Relaxation rate of a facilitated spin chain with a softened constraint

In equilibrium the sites of an infinite chain independently hold 0 or 1, with probabilities 1/3 and 2/3. Site i is redrawn at rate 1 if all of {i + 2, i + 3} are 1, and at rate 1/10 otherwise. Bound the generator's gap Δ.

All bounds are rounded outwards (lower ones down, upper ones up). The percentage width comes from the printed bounds, as does the percentage after “at least”, which is rounded down.

Minus the generator is H = Σhᵢ, where hᵢ = g(1 − average over site i), and the rate g depends on the context, which is written with a dot for that site. Comparison with independent sites gives Δ ≥ 1/10.

On 2 free sites (in parentheses) between fixed ones, the nonzero blocks of H are
(00,01,10,11)000 (and 4 more with this spectrum): [[4,−2,−2,0], [−1,3,0,−2], [−1,0,3,−2], [0,−1,−1,2]]/30, eigenvalues 0, 1/10 (×2), 1/5
(00,01,10,11)011 (and 1 more with this spectrum): [[22,−20,−2,0], [−10,12,0,−2], [−1,0,21,−20], [0,−1,−10,11]]/30, eigenvalues 0, 1/10, 1, 11/10
(00,01,10,11)111: [[4,−2,−2,0], [−1,3,0,−2], [−1,0,3,−2], [0,−1,−1,2]]/3, eigenvalues 0, 1 (×2), 2

On 3 free sites, the slowest blocks of H are
(000,001,010,011,100,101,110,111)000 (and 2 more with this spectrum): [[6,−2,−2,0,−2,0,0,0], [−1,5,0,−2,0,−2,0,0], [−1,0,5,−2,0,0,−2,0], [0,−1,−1,4,0,0,0,−2], [−1,0,0,0,5,−2,−2,0], [0,−1,0,0,−1,4,0,−2], [0,0,−1,0,−1,0,4,−2], [0,0,0,−1,0,−1,−1,3]]/30, eigenvalues 0, 1/10 (×3), 1/5 (×3), 3/10
(000,001,010,011,100,101,110,111)011: [[24,−20,−2,0,−2,0,0,0], [−10,14,0,−2,0,−2,0,0], [−1,0,23,−20,0,0,−2,0], [0,−1,−10,13,0,0,0,−2], [−1,0,0,0,23,−20,−2,0], [0,−1,0,0,−10,13,0,−2], [0,0,−1,0,−1,0,22,−20], [0,0,0,−1,0,−1,−10,12]]/30, eigenvalues 0, 1/10 (×2), 1/5, 1, 11/10 (×2), …

Upper bounds. A test function Σₓe^(ikx)uₓ gives Δ ≤ f/S, its Dirichlet form over its variance, per site. Below, [w] is 1 where the string w occurs and 0 elsewhere. For u = [010] at k = π, f sums probability × rate × |change|² over one direction of each move that contributes: 0(1→0)00 2/81 × 1/30 × 1; 0(1→0)010 4/243 × 1/30 × 1; 0(1→0)011 8/243 × 1/3 × 1; 0(1→0)10 4/81 × 1/30 × 1; 01(1→0)00 4/243 × 1/30 × 1; 01(1→0)010 8/729 × 1/30 × 1; 01(1→0)011 16/729 × 1/3 × 1; 01(1→0)10 8/243 × 1/30 × 4; 01(1→0)110 16/729 × 1/30 × 1; 01(1→0)111 32/729 × 1/3 × 1; 11(1→0)10 16/243 × 1/30 × 1. S is the Fourier sum of the covariances at all distances, and both come from unrounded values. The best few distinct bounds from each length of string, with k the best multiple of π/2 or π/3 for each u:
u | mean | covariance at distance 0, 1, … | k | S | f | Δ ≤
[0] | 1/3 | 2/9 | 0 | 2/9 | 1/9 | 1/2
[01] | 2/9 | 14/81, −4/81 | π | 22/81 | 13/81 | 13/22
[11] | 4/9 | 20/81, 8/81 | 0 | 4/9 | 20/81 | 5/9
[010] | 2/27 | 50/729, −4/729, 8/729 | π | 74/729 | 161/3645 | 161/370
[110] | 4/27 | 92/729, −16/729, −16/729 | π/2 | 124/729 | 304/3645 | 76/155
[1010] | 4/81 | 308/6561, −16/6561, 56/6561, −16/6561 | π | 484/6561 | 212/6561 | 53/121
[01010] | 4/243 | 956/59049, −16/59049, 200/59049, −16/59049, … | π | 0.02513 | 0.01230 | 0.490
[101010] | 8/729 | 0.0109, −64/531441, 0.00232, −64/531441, … | π | 0.01706 | 0.008790 | 0.516
Optimizing u on 2, 3, 7, 9 sites (2, 4, 64, 256 parameters, 0.5 s) gives Δ ≤ 1/2, 0.330, 0.227, 0.219.

Lower bounds. Let εₘ be the least nonzero level of m consecutive terms with the worst fixed boundary. Terms more than 3 apart commute, so their products are ≥ 0, and ‖h‖ ≤ 1. Squaring the block and adding its translates, as Knabe did, then gives Δ ≥ (mεₘ − 3²)/(m − 3), which no length below makes positive. More flexibly, a semidefinite program makes Σᵢⱼhᵢhⱼ/(m − |i − j|) − γΣhᵢ/m + Y⊗1 − 1⊗Y ≥ 0 on the block, where Y acts on the excited states of m − 1 terms, within each class of strings that they connect. Over all translates Y cancels and only distant products are missing, so H² ≥ γH and Δ ≥ γ.
m | largest matrix | εₘ ≥ | that boundary | unknowns in Y | γ | seconds
4 | 16 | 1/10 | …000 | 224 | 0.00695 | 0.09
5 | 32 | 1/10 | …000 | 960 | 0.0611 | 0.4
6 | 64 | 1/10 | …000 | 3968 | 0.153 | 15
7 | 128 | 0.099999 | …000 | – | not run | 0.09
8 | 256 | 0.099999 | …000 | – | not run | 0.3

What mattered at m = 5. Each version of that inequality is limited by a worst block state (uncertified), whose products at distance 0, 1, … add up to about the best γ, in units of its energy. With Y = 0 it has ≈0, 70, ≈0, 11, 19% of its energy on successive terms, whereas Y forces equal shares.
version | % of its energy in the leading contexts | products by distance | γ
Y = 0 | ·111: 61, ·011: 16, ·110: 6, ·101: 5, the rest: 12 | 0.787, 0.054, −0.350, −0.648, ≈0 | none
no products beyond distance 3 | ·111: 41, ·101: 15, ·011: 12, ·100: 11, the rest: 21 | 0.5764, 0.0317, −0.2640, −0.3159 | 0.0282
full | ·111: 41, ·011: 13, ·110: 12, ·101: 12, the rest: 22 | 0.5847, 0.0303, −0.2231, −0.3456, 0.0148 | 0.0611

So 0.153 ≤ Δ ≤ 0.219, a width of 30% of the upper bound. The level ε₈ ≤ 0.100001, with ≈0, ≈0, ≈0, ≈0, ≈0, 25.0, 37.5, 37.5% of its energy on successive terms (averaged over its degenerate states), lies at least 34% below Δ: the ends put it inside the bulk gap.